Onsager's bound for 200 line charges in a round harmonic trap

200 classical line charges (or point vortices) move in a plane, each of charge q = 1. A pair at distance r has the energy −qq′ ln r, and the trap gives each particle ρ²/2, where ρ is its distance from the centre. A charge 30 of the same sign is fixed at the centre. Enclose the lowest energy E₀.

Bounds are rounded outwards (lower ones down, upper ones up). Gaps come from the printed bounds.

Onsager's idea is to smear each charge over a disc of radius a. By Newton's theorem that can only lower the repulsions, and it adds the self-energy q²(1/8 − ½ ln a). The result is a charged fluid, whose energy is convex in its density, so it can't lie below the fluid's equilibrium.

The fluid. A layer that encloses the charge y balances at ρ² = y, and adds (y/2)(1 − ln y) per unit charge, whose integral is y²(3/8 − ¼ ln y). Here y runs from 30 to 230, so ρ runs from 5.4772 to 15.1658 and the energy is −51653.3294.

Smearing also raises a particle's trap energy by (1/4)qa². The two costs are least at a² = q, when the disc has the fluid's density, and then total q²(3/8 − ½ ln a). So a = 1, and with the unrounded a each particle costs 0.375. Subtracting 75.0000 gives E₀ ≥ −51728.330.

The best of 154 numerical descents gives −51728.330 ≤ E₀ ≤ −51727.465. Its particles lie at these ρ:
fluid | crystal | 2a | median distance to the nearest particle
5.48–15.17 | 21 at 6.20–6.78, 86 at 7.59–11.35, 44 at 11.92–13.05, 49 at 13.97–14.45 | 2.00 | 1.78

Overlapping discs account for 13.9% of the gap (uncertified, from unrounded values): 426 pairs within 2.00, the closest at 1.67. The rest is the smeared crystal's energy above the fluid's. Relative to Σq² = 200, the gap is 0.43%. Other shapes, each at its best size, do no better:
smearing | lower bound | gap
hollow rings | −51738.0 | 5.3%
Gaussian clouds | −51732.20 | 2.4%